Is there a bond in the 16uφ state of BH⁵⁺?

An electron in ℝ³ has H = −½Δ − 5/r_A − 1/r_B in atomic units, with A and B fixed R apart. In ξ = (r_A+r_B)/R and η = (r_B−r_A)/R, the level that becomes 16u in the united atom, 16uφ, has axial angular momentum m = 3, no node in ξ and 12 nodes in η. With its energy E(R), does W = E + 5/R have a well, or dip under its limit at infinite R?

Bounds are rounded outwards (lower ones down, upper ones up), with the well's depth rounded down and distances after "good to" up. The percentage comes from the printed numbers.

The levels 4fφ, 5gφ, … differ only in η nodes and never cross. At large R the first 12 go to A's n = 4 to 15, so 16uφ ends at −25/512 on A, with n = 16 and parabolic numbers n₁ = 0, n₂ = 12. There W ≈ −0.04883 + 4/R − 288/(5R²) − 3118/R³ (uncertified), which repels at long range through the charges 1 and 4 of the fragments.

With E = −2p²/R², 2r_Ar_B(H−E) is the sum of X = −∂(ξ²−1)∂ + 9/(ξ²−1) + p²(ξ²−1) − 6Rξ on ξ > 1 and Y = −∂(1−η²)∂ + 9/(1−η²) + p²(1−η²) − 4Rη on |η| < 1. X's lowest eigenvalue α and Y's 13th β grow with p and cancel at the level, so 16uφ lies above a trial energy exactly when α + β > 0 there. On Laguerre and Legendre series, X and Y are diagonal plus a sum of squares. Dropping the squares beyond a cut gives exact floors under α and β, and zeroing the coefficients beyond it gives ceilings.
An uncertified scan of the curve suggests three distances, and their energies the trial value W = −0.03123, where p² = 2.5R + 0.015615R²:
R = 140, p² ≈ 656.05: α ≥ −707 and β ≥ 710, so α + β ≥ 3.
R = 160, p² ≈ 799.74: α ≤ −807.004 and β ≤ 806.992, so α + β ≤ −0.012.
R = 180, p² ≈ 955.93: α ≥ −907.552 and β ≥ 907.566, so α + β ≥ 0.014.
So W is under −0.03123 at 160 but above it at 140 and 180, and has a minimum between. Shorter cuts at N Laguerre and L Legendre terms show how many that takes:
N | L | W(140) ≥ | W(160) ≤ | W(180) ≥ | well? | time
2 | 29 | −0.0514197 | −0.0275225 | −0.1005292 | undecided | 20 ms
3 | 32 | −0.0329199 | −0.0306419 | −0.0648109 | undecided | 40 ms
3 | 35 | −0.0318623 | −0.0312228 | −0.0448158 | undecided | 40 ms
3 | 38 | −0.0313796 | −0.0312228 | −0.0317928 | undecided | 40 ms
4 | 38 | −0.0308223 | −0.0312321 | −0.0312329 | undecided | 30 ms
5 | 41 | −0.0308010 | −0.0312324 | −0.0312274 | yes | 30 ms

Closer triples narrow it. W(144) is at least 0.00018 under W(142) and 2.6×10⁻⁶ under W(146). W(143.6) is at least 2.2×10⁻⁶ under W(143.4) and 1.4×10⁻⁷ under W(143.8). W(143.6) is at least 2.6×10⁻⁹ under W(143.58) and 3.0×10⁻⁹ under W(143.62). So a minimum lies within 0.02 of 143.6, where W ≤ −0.0312475.

Here are more enclosures along 16uφ. The kinetic energy T, and W's slope, which the virial theorem gives as −(W+T)/R from unrounded values, are uncertified.
R | E | W + 25/512 | T | slope
86 | [−0.0793, −0.0792] | [0.0276, 0.0278] | 0.0616 | −0.00047
110 | [−0.07238, −0.07237] | [0.02190, 0.02192] | 0.0393 | −0.00011
144 | [−0.065970, −0.065969] | [0.017580, 0.017582] | 0.0311 | 1.3×10⁻⁶
188 | [−0.057823, −0.057822] | [0.017600, 0.017602] | 0.0312 | −2×10⁻⁹
230 | [−0.05461, −0.05460] | [0.01595, 0.01597] | 0.0469 | −6.1×10⁻⁵

To cover the gaps between these points, note that the product RE falls as R grows, with slope −T. So a floor under E at R keeps W ≥ −0.031265 inwards as far as (RE + 5)/(−0.031265):
E(188) ≥ −0.057823 gives RW ≥ −5.870724, good to 187.78.
E(187.78) ≥ −0.057854 gives RW ≥ −5.86382412, good to 187.56.
E(187.56) ≥ −0.057886 gives RW ≥ −5.85709816, good to 187.34.
E(187.34) ≥ −0.057917 gives RW ≥ −5.85017078, good to 187.12.
E(187.12) ≥ −0.057948 gives RW ≥ −5.84322976, good to 186.9.
E(186.9) ≥ −0.05798 gives RW ≥ −5.836462, good to 186.68.
E(186.68) ≥ −0.058011 gives RW ≥ −5.82949348, good to 186.46.
E(186.46) ≥ −0.058043 gives RW ≥ −5.82269778, good to 186.24.
E(186.24) ≥ −0.058075 gives RW ≥ −5.815888, good to 186.02.
E(186.02) ≥ −0.058106 gives RW ≥ −5.80887812, good to 185.8.
In all, 304 steps reach 0, the shortest 0.077 long at R = 144. W ≥ −0.031251 takes 625 steps (16 s).

So the least W for R ≤ 188 is in [−0.031251, −0.0312475], a gap of 17% of the depth 2.04×10⁻⁵ that comes next. Leaving the well outwards costs at least 2.04×10⁻⁵ hartree, as W(188) ≥ −0.0312271. Its bottom is at least 0.017 above −25/512, so this well is only metastable.